Barta and Temple with polynomials for a quadratic potential in a disc

(a) A particle in the unit disc, with ψ = 0 on the boundary, has H = −∇² + V with V = 8r² (ħ²/2m = 1). E₀ is its lowest energy. Enclose E₀.
(b) As in (a), with V = 20r².
(c) As in (a), with V = 30r².

Bounds are rounded outwards (lower ones down, upper ones up), the second level without V is rounded down, and energy variances are rounded up. Gaps and percentages come from the rounded numbers as printed.

(a) The ground state has no node, so work among radial states. Here ∇²ψ = ψ″ + ψ′/r, with weight r.

If ψ > 0 inside, Barta's inequality gives E₀ ≥ inf U, where U = Hψ/ψ.

For ψ = (1 − r²)(1 − r²/3) = 1 − 4r²/3 + r⁴/3, Hψ = 16/3 + 8r²/3 − 32r⁴/3 + 8r⁶/3, and
  (3 − r²)(U − 16/3) = 88r²/3 − 8r⁴ = r²(88/3 − 8r²) ≥ 0
so E₀ ≥ 16/3 > 5.3333.

For ψ = (1 − r²)(1 − 13r²/16 + 3r⁴/8) = 1 − 29r²/16 + 19r⁴/16 − 3r⁶/8, Hψ = 29/4 − 11r² − r⁴ + 19r⁶/2 − 3r⁸, and
  (1 − r)(1 + r)(16 − 13r² + 6r⁴)(U − 29/4) = 137r²/4 − 615r⁴/4 + 391r⁶/2 − 48r⁸ = r²(r² − 1/2)²(1831/16 − 48r²) + (529/16)r²(r² − 19/46)² ≥ 0
so E₀ ≥ 29/4 = 7.25.

Without V the second level of this sector is j² > 30, with j the second zero of the Bessel function of order 0. As
  V = 8r² ≥ 0
H's second level is E₁ ≥ 30 = ρ. If E₁ ≥ ρ, then (H − E₀)(H − ρ) ≥ 0, so a state of mean energy η < ρ and variance σ² gives Temple's bounds η − σ²/(ρ − η) ≤ E₀ ≤ η.

For ψ = 1 − 7r²/4 + r⁴ − r⁶/4, (H − 7)ψ = 17r²/4 − 12r⁴ + 39r⁶/4 − 2r⁸. Averaging over the normalized measure, ⟨rⁿ⟩ = 2/(n + 2). Then
  ‖ψ‖² = ⟨1 − 7r²/2 + 81r⁴/16 − 4r⁶ + 15r⁸/8 − r¹⁰/2 + r¹²/16⟩ = 1 − 7/4 + 27/16 − 1 + 3/8 − 1/12 + 1/112 = 5/21
  (ψ, (H − 7)ψ) = ⟨17r²/4 − 311r⁴/16 + 35r⁶ − 257r⁸/8 + 65r¹⁰/4 − 71r¹²/16 + r¹⁴/2⟩ = 17/8 − 311/48 + 35/4 − 257/40 + 65/24 − 71/112 + 1/16 = 181/1680
  ‖(H − 7)ψ‖² = ⟨289r⁴/16 − 102r⁶ + 1815r⁸/8 − 251r¹⁰ + 2289r¹²/16 − 39r¹⁴ + 4r¹⁶⟩ = 289/48 − 51/2 + 363/8 − 251/6 + 327/16 − 39/8 + 4/9 = 5/72
so η = 7 + (181/1680)/(5/21) = 2981/400 and σ² = (5/72)/(5/21) − (181/400)² < 0.087. Thus E₀ ≥ 2981/400 − 0.087/(30 − 2981/400) > 7.4486.

So 7.4486 ≤ E₀ ≤ 7.4525, a gap of 0.067% of the kinetic energy (5.86). Numerically (uncertified) E₀ ≈ 7.45088. On the same scale the lower bounds 5.3333, 7.2500 and 7.4486 miss it by 36%, 3.4% and 0.039%, and the upper by 0.028%.

(b) For ψ = (1 − r²)(1 − 5r²/4 + 3r⁴/4) = 1 − 9r²/4 + 2r⁴ − 3r⁶/4, Hψ = 9 − 12r² − 18r⁴ + 40r⁶ − 15r⁸, and
  (1 − r)(1 + r)(4 − 5r² + 3r⁴)(U − 9) = 33r² − 144r⁴ + 187r⁶ − 60r⁸ = r²(r² − 1/2)²(123 − 60r²) + 4r²(r² − 3/4)² ≥ 0
so E₀ ≥ 9.

As
  V = 20r² ≥ 0
H's second level is E₁ ≥ 30 = ρ.

For ψ = 1 − 13r²/6 + 5r⁴/3 − r⁶/2, (H − 10)ψ = −4/3 + 15r² − 42r⁴ + 115r⁶/3 − 10r⁸. Averaging over the normalized measure, ⟨rⁿ⟩ = 2/(n + 2). Then
  ‖ψ‖² = ⟨1 − 13r²/3 + 289r⁴/36 − 74r⁶/9 + 89r⁸/18 − 5r¹⁰/3 + r¹²/4⟩ = 1 − 13/6 + 289/108 − 37/18 + 89/90 − 5/18 + 1/28 = 379/1890
  (ψ, (H − 10)ψ) = ⟨−4/3 + 161r²/9 − 1381r⁴/18 + 155r⁶ − 1535r⁸/9 + 959r¹⁰/9 − 215r¹²/6 + 5r¹⁴⟩ = −4/3 + 161/18 − 1381/54 + 155/4 − 307/9 + 959/54 − 215/42 + 5/8 = −89/1512
  ‖(H − 10)ψ‖² = ⟨16/9 − 40r² + 337r⁴ − 12260r⁶/9 + 8822r⁸/3 − 3520r¹⁰ + 20785r¹²/9 − 2300r¹⁴/3 + 100r¹⁶⟩ = 16/9 − 20 + 337/3 − 3065/9 + 8822/15 − 1760/3 + 20785/63 − 575/6 + 100/9 = 139/630
so η = 10 + (−89/1512)/(379/1890) = 14715/1516 and σ² = (139/630)/(379/1890) − (445/1516)² < 1.02. Thus E₀ ≥ 14715/1516 − 1.02/(30 − 14715/1516) > 9.656.

So 9.656 ≤ E₀ ≤ 9.707, a gap of 0.82% of the kinetic energy (6.19). Numerically (uncertified) E₀ ≈ 9.6940. On the same scale the lower bounds 9.000 and 9.656 miss it by 11% and 0.61%, and the upper by 0.21%.

(c) For ψ = (1 − r²)(1 − 19r²/12 + 5r⁴/4) = 1 − 31r²/12 + 17r⁴/6 − 5r⁶/4, Hψ = 31/3 − 46r²/3 − 65r⁴/2 + 85r⁶ − 75r⁸/2, and
  (1 − r)(1 + r)(12 − 19r² + 15r⁴)(U − 51/5) = 8/5 + 661r²/5 − 3684r⁴/5 + 1173r⁶ − 450r⁸ = r²(r² − 5/12)²(798 − 450r²) + (253/40)(r² − 1/2)² + (3/160 − r²/60) ≥ 0
so E₀ ≥ 51/5 = 10.2.

As
  V = 30r² ≥ 0
H's second level is E₁ ≥ 30 = ρ.

For ψ = 1 − 7r²/3 + 2r⁴ − 2r⁶/3, (H − 11)ψ = −5/3 + 71r²/3 − 68r⁴ + 202r⁶/3 − 20r⁸. Averaging over the normalized measure, ⟨rⁿ⟩ = 2/(n + 2). Then
  ‖ψ‖² = ⟨1 − 14r²/3 + 85r⁴/9 − 32r⁶/3 + 64r⁸/9 − 8r¹⁰/3 + 4r¹²/9⟩ = 1 − 7/3 + 85/27 − 8/3 + 64/45 − 4/9 + 4/63 = 179/945
  (ψ, (H − 11)ψ) = ⟨−5/3 + 248r²/9 − 1139r⁴/9 + 2470r⁶/9 − 2960r⁸/9 + 680r¹⁰/3 − 764r¹²/9 + 40r¹⁴/3⟩ = −5/3 + 124/9 − 1139/27 + 1235/18 − 592/9 + 340/9 − 764/63 + 5/3 = 29/378
  ‖(H − 11)ψ‖² = ⟨25/9 − 710r²/9 + 7081r⁴/9 − 30988r⁶/9 + 70900r⁸/9 − 10104r¹⁰ + 65284r¹²/9 − 8080r¹⁴/3 + 400r¹⁶⟩ = 25/9 − 355/9 + 7081/27 − 7747/9 + 14180/9 − 1684 + 65284/63 − 1010/3 + 400/9 = 76/189
so η = 11 + (29/378)/(179/945) = 4083/358 and σ² = (76/189)/(179/945) − (145/358)² < 1.96. Thus E₀ ≥ 4083/358 − 1.96/(30 − 4083/358) > 11.299.

So 11.299 ≤ E₀ ≤ 11.406, a gap of 1.6% of the kinetic energy (6.59). Numerically (uncertified) E₀ ≈ 11.3643. On the same scale the lower bounds 10.200 and 11.299 miss it by 18% and 0.99%, and the upper by 0.63%.